The ground-state spin of Mn₆Fe as a centred octahedron

Sites 1…6 are Mn²⁺ (s = 5/2); site 7 is Fe³⁺ (s = 5/2). H = Σ J Sᵢ·Sⱼ over 18 bonds (model values, cm⁻¹):
J = 10 on 1–7, 2–7, 3–7, 4–7, 5–7, 6–7
J = 3 on 1–2, 1–3, 1–4, 1–5, 2–3, 2–5, 2–6, 3–4, 3–6, 4–5, 4–6, 5–6
Without diagonalizing, which total spin from 1/2 to 35/2 has the least energy E(S)? M is the total Sᶻ.

Bounds are rounded outwards (lower ones down, upper ones up). Differences and the percentage come from the printed bounds.

Lieb–Mattis fails on the loop 1–2–3–1, with its 3 antiferromagnetic bonds. A best collinear state turns 2, 3, 4, 5 down and frustrates 1–7, 2–3, 2–5, 3–4, 4–5, 6–7, for an energy −600 + 2×200 = −200 and |M| = 5/2.

S(A) sums the spins on the sites A, and a ⊗ b → c gives the sizes of two spins and of their sum. In a coupled state Sᵢ acts as gᵢS(A) (projection theorem), with g = 1 at first. Joining A to B adds the energy K times the product S(A)·S(B), where K = Σ J gᵢgⱼ over the bonds between them:
  Align S(1,2,4,6) to 10: g = 1/4, inner bonds 4×3×6.25 = 75.
  Align S(3,5) to 5: g = 1/2.
  S(1,2,4,6) with S(3,5), 10 ⊗ 5 → 8: product (72 − 110 − 30)/2 = −34, K = 8×3×(1/4)×(1/2) = 3, energy −102; g scales by (110 − 34)/72 = 19/18 and −1/18.
  S(1…6) with S₇, 8 ⊗ 5/2 → 11/2: product (35.75 − 72 − 8.75)/2 = −22.5, K = 4×10×(19/72) + 2×10×(−1/36) = 10, energy −225.
So min E ≤ 75 − 102 − 225 = −252, with S = 11/2. DMRG finds nothing lower, which leaves E(11/2) ≤ −252. Any sector with a lower bound above that is out.

Split H − 24M into solvable pieces and their symmetry images, whose minima add up to a lower bound. M′ is a piece's own M:
  4 S₇·S(1…6) is least at 5/2 ⊗ 15 → 25/2: 4×(−40) = −160
  0.75 S(1,2,3,7)² − 6M′ is least at spin 3: 0.75×12 − 6×3 = −9 [8 images]
Bonds in several pieces get their full J: 2×1.5 = 3 on 1–2; 4 + 4×1.5 = 10 on 1–7 (and bonds equivalent by symmetry). The pieces' fields total 4×6 = 24 on 1…6; 8×6 = 48 on 7. The field in excess on single spins costs at most 24×(5/2) = 60. Subtract the squares' s(s+1) terms, 210. The sum is −160 − 8×9 − 60 − 210 = −502, so at M = S, E(S) ≥ −502 + 24S. That reaches −252 at S ≈ 10.42, and excludes S ≥ 21/2.

A moment bound minimizes ⟨H⟩ requiring only ⟨O†O⟩ ≥ 0 for spin polynomials O of a given degree (at degree 3, scalars and vectors on connected sites), and that S² acts as S(S+1) in the moments used. Optimality adds two facts about a sector's lowest state: ⟨[H, Sᵢ·Sⱼ×Sₖ]⟩ = 0, and ⟨[O, [H, O]]⟩ ≥ 0 for O = Σ c Sᵢ·Sⱼ. Certified bounds on E(S) (costs are for S = 11/2), with a dash where one wasn't run:
S | multiplets | degree 1 (3 moments, <0.1 s) ≥ | degree 2 (20, <0.1 s) ≥ | + optimality (20, <0.1 s) ≥ | + degree 3 (98, 0.8 s) ≥ | trial ≤
1/2 | 1050 | −248.69 | – | – | – | –
3/2 | 1974 | −266.35 | −230.01 | – | – | –
5/2 | 2666 | −280.01 | −240.01 | – | – | –
7/2 | 3060 | −290.43 | −247.01 | – | – | –
9/2 | 3150 | −297.77 | −251.01 | −251.01 | −251.01 | −250.99
11/2 | 2975 | −302.06 | −252.01 | −252.01 | −252.01 | −252.00
13/2 | 2604 | −303.33 | −250.01 | −250.01 | −250.01 | −249.99
15/2 | 2121 | −301.58 | −245.01 | – | – | –
17/2 | 1610 | −296.82 | −237.01 | – | – | –
19/2 | 1140 | −289.06 | −226.01 | – | – | –
The spins not listed are already excluded.

Degree 1 removes S = 1/2; degree 2 removes S = 3/2 to 9/2 and 13/2 to 19/2. E(11/2) is enclosed to 0.01 cm⁻¹ (0.0040% of 252). So the ground state has S = 11/2, and not the collinear 5/2. The lowest level of another spin lies between −251.01 + 252 = 0.99 and −250.99 + 252.01 = 1.02 cm⁻¹ higher.

Uncertified mean ⟨Sᶻᵢ⟩ at M = S = 11/2 in the last relaxation (trial state in brackets): 1.27 (1.27) on {1…6}, −2.12 (−2.12) on {7}.